A gap by homotopy, when a simple bound is too crude: one C=C bond and one lone pair of acrylamide with its H6–C1–C2–C3 dihedral at 80°

Acrylamide (C₃H₅NO, SMILES C=CC(N)=O, with its heavy atoms numbered from the left), turned about its C1–C2 bond so that the dihedral H6–C1–C2–C3 is 80° (from 0°). Bond lengths in Å: C1–C2 1.32. We keep 6 electrons in 5 localized RHF/6-31G orbitals, and freeze the other 32. Filled in the mean field: 1 = σ(C1–C2), 2 = p(N), 3 = π(C1–C2). Empty: 4 = π*(C1–C2), 5 = σ*(C1–C2).
H = Σ h_pq E_pq + ½ Σ (pq|rs) (E_pq E_rs − δ_qr E_ps), where E_pq = a†_p↑ a_q↑ + a†_p↓ a_q↓. It is defined by these rounded integrals, in millihartree, with h_pq = h_qp and (pq|rs) = (qp|rs) = (rs|pq). Any others are small, and are set to zero.
h11 = −2979, h22 = −1812, h33 = −2145, h44 = −1950, h55 = −1657, h12 = 2, h13 = −9, h14 = −3, h15 = 82, h23 = −18, h24 = 8, h34 = 93, h35 = 3, h45 = −8
(11|11) = 764, (11|22) = 181, (11|33) = 493, (11|44) = 523, (11|55) = 684, (22|22) = 601, (22|33) = 198, (22|44) = 180, (22|55) = 186, (33|33) = 432, (33|44) = 443, (33|55) = 480, (44|44) = 501, (44|55) = 524, (55|55) = 666
(13|13) = 53, (14|14) = 30, (15|15) = 145, (23|23) = 3, (24|24) = 4, (34|34) = 126, (35|35) = 26, (45|45) = 40
(11|12) = −1, (11|15) = −1, (11|23) = −18, (11|24) = −14, (11|34) = 3, (11|35) = −1, (11|45) = −1, (22|13) = 4, (22|14) = 1, (22|15) = −20, (22|23) = 11, (22|24) = 30, (22|34) = −33, (22|45) = 2, (33|13) = 2, (33|15) = −23, (33|23) = −9, (33|24) = −9, (33|34) = −29, (33|35) = −1, (33|45) = 1, (44|14) = 1, (44|15) = 22, (44|23) = −15, (44|24) = −16, (44|34) = 28, (44|35) = −1, (44|45) = −1, (55|12) = −1, (55|15) = −8, (55|23) = −16, (55|24) = −14, (55|34) = −3, (55|35) = −2, (55|45) = −1
(12|13) = −4, (12|14) = −1, (12|45) = −4, (13|14) = 3, (13|23) = 1, (13|25) = −1, (13|35) = −6, (13|45) = 41, (14|25) = −3, (14|35) = 26, (14|45) = 8, (15|23) = −5, (15|24) = −9, (15|34) = 102, (15|45) = −1, (23|24) = 1, (23|34) = −7, (23|45) = 1, (24|34) = −11, (25|35) = −2, (25|45) = −1, (34|45) = −1, (35|45) = −1

The aim is a proved window on the lowest singlet level, starting from an operator below H whose levels can be written down. The exact low levels and their states were computed first, by diagonalization. No proof relies on them, but they were used to pose the problem, and help to choose where to start, which bounds to try or keep and when to stop. A ket such as |22ud0⟩ is the normalized, spin-adapted configuration with those occupations n1, n2, …, where u and d are single electrons that raise and lower the running spin by ½ (Condon–Shortley phases, creators in orbital order). Numbers are shown rounded, so 0.00 need not be exactly zero, and bounds are rounded outwards. Any number whose inputs aren't all shown comes from unrounded values, and a list of the lowest or largest may stop within a tie.

Setting up
E₁ ≤ E₂ ≤ … are the levels of H on the 50 singlet configurations of 6 electrons.
Measure energies from ⟨22200|H|22200⟩ = 2h11 + 2h22 + 2h33 + (11|11) + (22|22) + (33|33) + 4(11|22) + 4(11|33) + 4(22|33) − 2(13|13) − 2(23|23) = −2·2979 − 2·1812 − 2·2145 + 764 + 601 + 432 + 4·181 + 4·493 + 4·198 − 2·53 − 2·3 = −8699. The mean field of |22200⟩, F_pq = h_pq + Σ_r n_r [(pq|rr) − ½(pr|rq)], has F11 = −920, F22 = −456, F33 = −387, F44 = 182, F55 = 872 and F23 = −48, with the rest at most 4 in size.
The lowest diagonal energies:
  |22200⟩ at 0
  ⟨22ud0|H|22ud0⟩ = F44 − F33 − (33|44) + 2(34|34) = 182 + 387 − 443 + 2·126 = 378 (π → π*)
  ⟨2u2d0|H|2u2d0⟩ = F44 − F22 − (22|44) + 2(24|24) = 182 + 456 − 180 + 2·4 = 466 (p(N) → π*)
  ⟨22020|H|22020⟩ = 2F44 − 2F33 + (33|33) + (44|44) − 4(33|44) + 2(34|34) = 2·182 + 2·387 + 432 + 501 − 4·443 + 2·126 = 551 (π² → π*²)
  |u22d0⟩ at 639

A trial state for E₁
Let ψ be the normalized lowest state in a trial space of selected configurations, with the mean μ (an upper bound), the residual r = (H − μ)ψ and the variance σ² = |r|². Select |22200⟩. Then μ = 0.0 and σ² = 72700. Adding a configuration f, with residual r and Δ = H_ff − μ, should lower μ by the second-order gain √(Δ²/4 + r²) − Δ/2 ≈ r²/Δ. Each addition cancels its share of σ², but brings new residuals.
Candidates to add:
  |22020⟩: r = 126, Δ = 551, gain 27, share 22%
  |u2udd⟩ (σ π → π* σ*): r = 132, Δ = 1645.5, gain 10.5, share 24%
  |u2dud⟩: r = −128, Δ = 1504.5, gain 11, share 23%
  |02202⟩ (σ² → σ*²): r = 145, Δ = 2568, gain 8.2, share 29%
Add |22020⟩, |u2dud⟩ and |02202⟩, the best three of these for μ. Then μ = −44.4 and σ² = 10000. Choosing by gain gives μ = −40.7, σ² = 22900. Choosing by share gives μ = −25.6, σ² = 16100. If the first level is E and the second is at least β > μ, then ⟨(H − E)(H − β)⟩ ≥ 0 gives Temple's bound E ≥ μ − σ²/(β − μ), whose last term is the loss.

Dropping every square
For any occupations ν, put ρ_pp = n_p − ν_p and, for p < q, ρ_pq = E_pq + E_qp. With a and b running over these pairs, H = c + Σ u_a ρ_a + W, where W = ½ Σ (a|b) ρ_a ρ_b and u_pq = h_pq + Σ_r [ν_r (pq|rr) − ½(pr|rq)]. Any part of W with a positive definite matrix is a sum of squares and can be dropped, as in Onsager's argument.
Take ν from |22200⟩, so that u_pq = F_pq + ½ Σ_r (ν_r − 1)(pr|rq):
  u11 = −920 + ½(764 + 53 − 30 − 145) = −599
  u22 = −456 + ½(601 + 3 − 4) = −156
  u33 = −387 + ½(53 + 3 + 432 − 126 − 26) = −219
  u44 = 182 + ½(30 + 4 + 126 − 501 − 40) = −8.5
  u55 = 872 + ½(145 + 26 − 40 − 666) = 604.5
  u34 = 0 + ½(3 + 1 − 29 − 28 + 1) = −26
  u13 = 2, u14 = −1, u15 = −2.5, u23 = −42.5, u24 = 19.5, u35 = 1, u45 = −3
There W has the mean ½ Σ (pq|pq)⟨ρ_pq²⟩ = 30 + 145 + 4 + 126 + 26 = 331, so c = −331. The rounded matrix (a|b) is positive definite, by an exact check, once 1 is added to each (pq|pq) with p < q. As ρ_pq² ≤ 4, this shows that W ≥ −½·1·4·10 = −20. That leaves the one-electron operator 1597 + Σ u_pq E_pq. Rotating the orbitals to diagonalize u turns its diagonal into −599.0, −140.9, −241.3, −1.3 and 604.5. The lowest fillings in this sector:
  22200, one singlet: 1597 − 2·599.02 − 2·140.9 − 2·241.32 = −365.5
  21210, one singlet: −365.5 + 140.9 − 1.3 = −225.9
  22110, one singlet: −365.48 + 241.32 − 1.28 = −125.4
  20220, one singlet: −365.48 + 2·140.9 − 2·1.28 = −86.2
  21120, one singlet: −365.48 + 140.9 + 241.3 − 2·1.28 = 14.2
  22020, one singlet: −365.5 + 2·241.32 − 2·1.28 = 114.6
  12210, one singlet: −365.48 + 599.02 − 1.28 = 232.3
So E₁ ≥ −366, E₂ ≥ −226, E₅ ≥ 14 and E₆ ≥ 114. With β = −226, which isn't above μ, there's no bound yet.

Putting the squares back gradually
Call that one-electron operator B. As V = H − B ≥ 0, every level of H(s) = B + sV rises with s. So start from a level of B that is high enough, and raise s, so that the level below rises towards it. A lower bound on that level there holds for all larger s, which leaves one level fewer to follow (Goerisch's and Plum's homotopy).
The eigenvalues θ₁ ≤ θ₂ ≤ … of H in a trial space of selected configurations (Ritz values) bound the levels from above. Their unit vectors φ_k, with the largest coefficient positive, have residuals r_k = (H − θ_k)φ_k outside that space. Lehmann's bound is Temple's for m states at once. If level m + 1 is at least β > θ_m, then levels 1 to m are at least the eigenvalues, in order, of the matrix L_kl = θ_k δ_kl − r_k·r_l/√((β − θ_k)(β − θ_l)). For every s, select the 44 configurations with at most three electrons moved from |22200⟩. Each bound is L's top eigenvalue. At each stage, scan all the remaining s up to 1, in steps of 0.02, and take the one with the highest bound plus 15s, which favours long steps. The rows show that s, up to two others near it and the one nearest the estimate. The homotopy was run from each of B's levels 3 to 8, in each of two trial spaces. The run below was picked, among those of at most four stages that raise s at least twice, for a wide gap at a low cost. A run with more stages reached β = 90 (computed).
At s = 0, θ₅ = 14 belongs to 0.62|2ud20⟩ − 0.54|20220⟩ + …, in which ⟨V⟩ = 954. So it should reach β = 114 near s = 100/954 = 0.10. From the scan:
  s = 0: θ₅ = 14.2, L55 = 14.2 − 0.000138/99.8 = 14.2, level 5 ≥ 14
  s = 0.06: θ₅ = 76.3, L55 = 76.3 − 73.8/37.7 = 74.3, level 5 ≥ 74
  s = 0.08: θ₅ = 98.1, L55 = 98.1 − 131/15.9 = 89.9, level 5 ≥ 89
  s = 0.1: θ₅ = 119.4, too far
Take s = 0.08, so E₅ ≥ 89.
At s = 0.08, θ₄ = −0.3 belongs to 0.73|2ud20⟩ + 0.54|20220⟩ + …, in which ⟨V⟩ = 908. So it should reach β = 89 near s = 0.08 + 89/908 = 0.18. From the scan:
  s = 0.12: θ₄ = 33.5, L44 = 33.46 − 279/55.5 = 28.4, level 4 ≥ 28
  s = 0.16: θ₄ = 63.3, L44 = 63.3 − 492/25.7 = 44.2, level 4 ≥ 44
  s = 0.18: θ₄ = 77.2, L44 = 77.2 − 620/11.8 = 24.7, level 4 ≥ 24
  s = 0.2: θ₄ = 90.6, too far
Take s = 0.16, so E₄ ≥ 44.
At s = 0.16, θ₃ = −33 belongs to 0.82|22ud0⟩ + 0.55|2u2d0⟩ + …, in which ⟨V⟩ = 565. So it should reach β = 44 near s = 0.16 + 77/565 = 0.30. From the scan:
  s = 0.16: θ₃ = −33.4, L33 = −33.4 − 9.70/77.4 = −33.5, level 3 ≥ −34
  s = 0.24: θ₃ = 11.6, L33 = 11.57 − 10.9/32.4 = 11.2, level 3 ≥ 11
  s = 0.28: θ₃ = 33.9, L33 = 33.9 − 12.0/10.1 = 32.7, level 3 ≥ 32
  s = 0.3: θ₃ = 45.0, too far
Take s = 0.28, so E₃ ≥ 32.
At s = 0.28, θ₂ = −48 belongs to 0.77|2u2d0⟩ − 0.61|22ud0⟩ + …, in which ⟨V⟩ = 590. So it should reach β = 32 near s = 0.28 + 80/590 = 0.42. From the scan:
  s = 0.4: θ₂ = 20.4, L22 = 20.4 − 0.710/11.6 = 20.3, level 2 ≥ 20
  s = 0.42: θ₂ = 31.4, L22 = 31.374 − 2.35/0.626 = 27.6, level 2 ≥ 27
  s = 0.44: θ₂ = 42.3, too far
Take s = 0.42, so E₂ ≥ 27.

Closing the window on E₁
With β = 27, E₁ ≥ −44.4 − 10000/71.4 = −185. From here, aim for a window of at most 5 on E₁.

Improving the trial state for E₁
The largest |r| are 68 on |u2udd⟩, 46 on |02022⟩ and 32 on |2ud20⟩. Totals above each cut:
  above 30: three configurations, gain 4.7, share 78%
  above 20: five configurations, gain 5.3, share 89%
  above 10: eight configurations, gain 6.5, share 99%
  above 2: 13 configurations, gain 6.6, share 99.9%
This step's goal is to bring the window on E₁ below 4.6. Of the cuts on |r| that were tried (50, 30, 20 and 10), take the highest that meets the goal. Add all above 10, and then any whose new residuals are above it, which takes the trial space from four to 13 configurations. Then μ = −51.23 and σ² = 228. So E₁ ≥ −51.228 − 228/78.2 = −54.15.

Result
So E₁ lies in [−54.15, −51.22], a window of 2.93. Diagonalization gives E₁ = −51.337 and E₂ = 300 (computed).

A second case: one C=C bond and one lone pair of acrylamide with its H6–C1–C2–C3 dihedral at 0°

Acrylamide (C₃H₅NO, SMILES C=CC(N)=O, with its heavy atoms numbered from the left), with its H6–C1–C2–C3 dihedral at 0°. Bond lengths in Å: C1–C2 1.32. We keep 6 electrons in 5 localized RHF/6-31G orbitals, and freeze the other 32. Filled in the mean field: 1 = σ(C1–C2), 2 = p(N), 3 = π(C1–C2). Empty: 4 = π*(C1–C2), 5 = σ*(C1–C2).
Now H has these integrals:
h11 = −2981, h22 = −1804, h33 = −2184, h44 = −1926, h55 = −1658, h15 = 67, h23 = −11, h24 = 13, h34 = 90
(11|11) = 761, (11|22) = 181, (11|33) = 505, (11|44) = 520, (11|55) = 683, (22|22) = 597, (22|33) = 189, (22|44) = 183, (22|55) = 186, (33|33) = 442, (33|44) = 457, (33|55) = 489, (44|44) = 502, (44|55) = 525, (55|55) = 666
(13|13) = 61, (14|14) = 25, (15|15) = 145, (23|23) = 2, (24|24) = 3, (34|34) = 135, (35|35) = 26, (45|45) = 41
(11|15) = −3, (11|23) = −15, (11|24) = −14, (11|34) = −1, (22|15) = −21, (22|23) = 10, (22|24) = 29, (22|34) = −34, (33|15) = −13, (33|23) = −9, (33|24) = −11, (33|34) = −18, (44|15) = 9, (44|23) = −12, (44|24) = −15, (44|34) = 11, (55|15) = −5, (55|23) = −13, (55|24) = −14, (55|34) = −3
(12|13) = −4, (12|14) = −1, (12|35) = −1, (12|45) = −3, (13|14) = 2, (13|25) = −1, (13|35) = −3, (13|45) = 45, (14|25) = −2, (14|35) = 25, (14|45) = 4, (15|23) = −5, (15|24) = −7, (15|34) = 106, (23|24) = 1, (23|34) = −8, (24|34) = −9, (25|35) = −2, (25|45) = −1, (35|45) = −1

The aim is a proved window on the lowest singlet level of one symmetry, starting from an operator below H whose levels can be written down. Again the exact levels and states were used to pose the problem, and help to choose the symmetry, where to start, which bounds to try or keep and when to stop.

Setting up
Every term of H conserves the parity of n1 + n5. E₁ ≤ E₂ ≤ … are the levels of H on the 28 singlet configurations of 6 electrons with n1 + n5 even.
Measure energies from ⟨22200|H|22200⟩ = 2h11 + 2h22 + 2h33 + (11|11) + (22|22) + (33|33) + 4(11|22) + 4(11|33) + 4(22|33) − 2(13|13) − 2(23|23) = −2·2981 − 2·1804 − 2·2184 + 761 + 597 + 442 + 4·181 + 4·505 + 4·189 − 2·61 − 2·2 = −8764. The mean field of |22200⟩ has F11 = −909, F22 = −469, F33 = −417, F44 = 231, F55 = 887 and F23 = −36, with the rest at most 1 in size.
The lowest diagonal energies:
  |22200⟩ at 0
  ⟨22ud0|H|22ud0⟩ = F44 − F33 − (33|44) + 2(34|34) = 231 + 417 − 457 + 2·135 = 461 (π → π*)
  ⟨2u2d0|H|2u2d0⟩ = F44 − F22 − (22|44) + 2(24|24) = 231 + 469 − 183 + 2·3 = 523 (p(N) → π*)
  ⟨22020|H|22020⟩ = 2F44 − 2F33 + (33|33) + (44|44) − 4(33|44) + 2(34|34) = 2·231 + 2·417 + 442 + 502 − 4·457 + 2·135 = 682 (π² → π*²)
  |2ud20⟩ at 899, |u220d⟩ at 1403

A trial state for E₁
Select |22200⟩. Then μ = 0.0 and σ² = 77700.
Candidates to add:
  |22020⟩: r = 135, Δ = 682, gain 26, share 23%
  |u2udd⟩ (σ π → π* σ*): r = 140, Δ = 1719.5, gain 11, share 25%
  |u2dud⟩: r = −131, Δ = 1592.5, gain 11, share 22%
  |02202⟩ (σ² → σ*²): r = 145, Δ = 2577, gain 8.1, share 27%
Add |22020⟩, |u2dud⟩ and |02202⟩, the best three of these for μ. Then μ = −43.0 and σ² = 9780. Choosing by gain gives μ = −40.1, σ² = 21100. Choosing by share gives μ = −38.7, σ² = 16000.

Dropping every square
Take ν from |22200⟩, so that u_pq = F_pq + ½ Σ_r (ν_r − 1)(pr|rq):
  u11 = −909 + ½(761 + 61 − 25 − 145) = −583
  u22 = −469 + ½(597 + 2 − 3) = −171
  u33 = −417 + ½(61 + 2 + 442 − 135 − 26) = −245
  u44 = 231 + ½(25 + 3 + 135 − 502 − 41) = 41
  u55 = 887 + ½(145 + 26 − 41 − 666) = 619
  u15 = −3.5, u23 = −32, u24 = 19, u34 = −13.5
There W has the mean ½ Σ (pq|pq)⟨ρ_pq²⟩ = 25 + 145 + 3 + 135 + 26 = 334, so c = −334. The rounded matrix (a|b) is positive definite, by an exact check, once 0.5 is added to each (pq|pq) with p < q. As ρ_pq² ≤ 4, this shows that W ≥ −½·0.5·4·10 = −10. That leaves the one-electron operator 1654 + Σ u_pq E_pq. Rotating the orbitals within each symmetry to diagonalize u turns its diagonal into −583.0, −161.6, −257.0, 43.6 and 619.0. The lowest fillings in this sector:
  22200, one singlet: 1654 − 2·583.0 − 2·161.6 − 2·257.04 = −349.3
  21210, one singlet: −349.3 + 161.6 + 43.6 = −144.1
  22110, one singlet: −349.26 + 257.04 + 43.6 = −48.6
  20220, one singlet: −349.3 + 2·161.6 + 2·43.6 = 61.1
  21120, one singlet: −349.3 + 161.6 + 257.04 + 2·43.62 = 156.6
  22020, one singlet: −349.26 + 2·257.04 + 2·43.62 = 252.1
  12201, one singlet: −349.26 + 583.01 + 619.01 = 852.8
  02220, one singlet: −349.26 + 2·583.0 + 2·43.62 = 904.0
So E₁ ≥ −350, E₂ ≥ −145, E₆ ≥ 252 and E₇ ≥ 852. With β = −145, which isn't above μ, there's no bound yet.

Putting the squares back gradually
For every s, select the 16 configurations with at most two electrons moved from |22200⟩. The homotopy was run from each of B's levels 3 to 8, in each of two trial spaces. The run below was picked, among those of at most four stages that raise s at least twice, for a wide gap at a low cost. A run with more stages reached β = 350 (computed).
At s = 0, θ₆ = 252 belongs to 0.88|22020⟩ − 0.46|2ud20⟩ + …, in which ⟨V⟩ = 546. So it should reach β = 852 near s = 600/546 = 1.10. From the scan:
  s = 0.32: θ₆ = 636.2, L66 = 636.2 − 2720/216 = 623.6, level 6 ≥ 623
  s = 0.4: θ₆ = 769.3, L66 = 769.3 − 4300/82.7 = 717.3, level 6 ≥ 717
  s = 0.44: θ₆ = 836.3, L66 = 836.31 − 5232/15.69 = 502.8, the other entries lift the top eigenvalue to 503.0, level 6 ≥ 503
  s = 1: θ₆ = 1429.9, too far
Take s = 0.4, so E₆ ≥ 717.
At s = 0.4, θ₅ = 474 belongs to 0.79|2ud20⟩ − 0.59|22020⟩ + …, in which ⟨V⟩ = 663. So it should reach β = 717 near s = 0.4 + 243/663 = 0.77. From the scan:
  s = 0.54: θ₅ = 569.3, L55 = 569.3 − 6720/147.7 = 523.8, the other entries lift the top eigenvalue to 524.1, level 5 ≥ 524
  s = 0.6: θ₅ = 610.8, L55 = 610.8 − 8300/106.2 = 532.65, the other entries lift the top eigenvalue to 533.5, level 5 ≥ 533
  s = 0.64: θ₅ = 638.7, L55 = 638.7 − 9437/78.3 = 518.2, the other entries lift the top eigenvalue to 519.9, level 5 ≥ 519
  s = 0.76: θ₅ = 723.0, too far
Take s = 0.6, so E₅ ≥ 533.
At s = 0.6, θ₄ = 470 belongs to 0.89|22020⟩ + 0.41|2ud20⟩ + …, in which ⟨V⟩ = 473. So it should reach β = 533 near s = 0.6 + 63/473 = 0.73. From the scan:
  s = 0.6: θ₄ = 469.6, L44 = 469.56 − 6389/63.44 = 368.9, the other entries lift the top eigenvalue to 370.8, level 4 ≥ 370
  s = 0.74: θ₄ = 534.4, too far
Take s = 0.6, so E₄ ≥ 370.
At s = 0.6, θ₃ = 281 belongs to 0.79|2u2d0⟩ + 0.60|22ud0⟩ + …, in which ⟨V⟩ = 579. So it should reach β = 370 near s = 0.6 + 89/579 = 0.75. From the scan:
  s = 0.6: θ₃ = 281.2, L33 = 281.2 − 14300/88.8 = 120.2, the other entries lift the top eigenvalue to 125.2, level 3 ≥ 125
  s = 0.76: θ₃ = 375.7, too far
Take s = 0.6, so E₃ ≥ 125. There θ₂ = 219.2 leaves no room for another step, but the same matrix gives E₂ ≥ 111.

Closing the window on E₁
With β = 111, E₁ ≥ −43.0 − 9780/154 = −107. From here, aim for a window of at most 2 on E₁.

Improving the trial state for E₁
The largest |r| are 79 on |u2udd⟩, 43 on |02022⟩ and 23 on |2ud20⟩. Totals above each cut:
  above 30: two configurations, gain 4.1, share 83%
  above 20: three configurations, gain 4.7, share 89%
  above 10: eight configurations, gain 5.4, share 99.2%
  above 2: 11 configurations, gain 5.4, share 99.93%
This step's goal is to bring the window on E₁ below 1.8. Of the cuts on |r| that were tried (50, 30, 20 and 10), take the highest that meets the goal. Add all above 10, which takes the trial space from four to 12 configurations. Then μ = −48.80 and σ² = 111. So E₁ ≥ −48.796 − 111.3/160 = −49.50.

Result
So E₁ lies in [−49.5, −48.79], a window of 0.71. Diagonalization gives E₁ = −48.847 and E₂ = 399 (computed).